Three lower bounds compared for a sextic potential on the line

A particle on the line has H = −d²/dx² + V with V = x⁶/5 (ħ²/2m = 1). E₀ is its lowest energy. Bound E₀ by a solvable potential, by a factorization and by Temple's inequality.

Bounds are rounded outwards (lower ones down, upper ones up). Gaps, percentages and ratios of misses come from the rounded numbers as printed.

The ground state has no node, so work among even states. By symmetry all formulas are written for x > 0.

The harmonic potential V₀ = x²/4 has levels eₙ = (1/2)(4n + 1). Since
  V − V₀ + 1/9 = x⁶/5 − x²/4 + 1/9 = (1/5)x²(x² − 5/8)² + (1/4)(x² − 2/3)² + x²/192 ≥ 0
min–max gives E₀ ≥ 1/2 − 1/9 = 7/18.

For real W(x), integrating ‖ψ′ + Wψ‖² by parts gives H = A†A + U, with A = d/dx + W and U = V + W′ − W² (W(0) = 0 leaves no boundary term). As A†A ≥ 0, E₀ ≥ inf U, and a number lies under U if the difference can be written with no negative term. With W = bx³ + ax, U = (1/5 − b²)x⁶ − 2abx⁴ + (3b − a²)x² + a, and inf U is largest near a = 0.719 and b = 0.258. For W = 6x³/25 + 18x/25,
  W′ = 18x²/25 + 18/25 and W² = 36x⁶/625 + 216x⁴/625 + 324x²/625
  U = 89x⁶/625 − 216x⁴/625 + 126x²/625 + 18/25
  U − 563/800 = (x² − 5/4)²(89x²/625 + 13/1250) + 51x²/10000 ≥ 0
so E₀ ≥ 563/800 > 0.703.

Let E₁ be the next level in this sector. The harmonic potential V₀ = 9x²/4 has levels eₙ = (3/2)(4n + 1). Since
  V − V₀ + 3 = x⁶/5 − 9x²/4 + 3 = (1/5)x²(x² − 15/8)² + (3/4)(x² − 2)² + 3x²/64 ≥ 0
min–max gives E₁ ≥ 15/2 − 3 = 9/2. If E₁ ≥ ρ, then (H − E₀)(H − ρ) ≥ 0, so a state of mean energy η < ρ and variance σ² gives Temple's bounds η − σ²/(ρ − η) ≤ E₀ ≤ η.

For ψ = φ = e^(−3x²/4), (H − 3/2)ψ = (x⁶/5 − 9x²/4)φ. Averaging over the normalized φ², ⟨xⁿ⁺²⟩/⟨xⁿ⟩ = (n + 1)/3, so ⟨x²⟩ = 1/3, ⟨x⁴⟩ = 1/3, ⟨x⁶⟩ = 5/9, ⟨x⁸⟩ = 35/27 and ⟨x¹²⟩ = 385/27. Then
  (ψ, (H − 3/2)ψ) = ⟨x⁶/5 − 9x²/4⟩ = 1/9 − 3/4 = −23/36
  ‖(H − 3/2)ψ‖² = ⟨x¹²/25 − 9x⁸/10 + 81x⁴/16⟩ = 77/135 − 7/6 + 27/16 = 2357/2160
so η = 3/2 − 23/36 = 31/36 and σ² = 2357/2160 − (23/36)² = 2213/3240. Thus E₀ ≥ 31/36 − (2213/3240)/(9/2 − 31/36) = 5293/7860 > 0.673.

So 0.703 ≤ E₀ ≤ 0.862, a gap of 21% of the zero-point energy. Numerically (uncertified) E₀ ≈ 0.7656. On the same scale the lower bounds 0.388, 0.703 and 0.673 miss it by 49%, 8.2% and 12%, and the upper by 13%. Here the factorization comes 0.0926/0.0626 ≈ 1.5 times closer than Temple's inequality.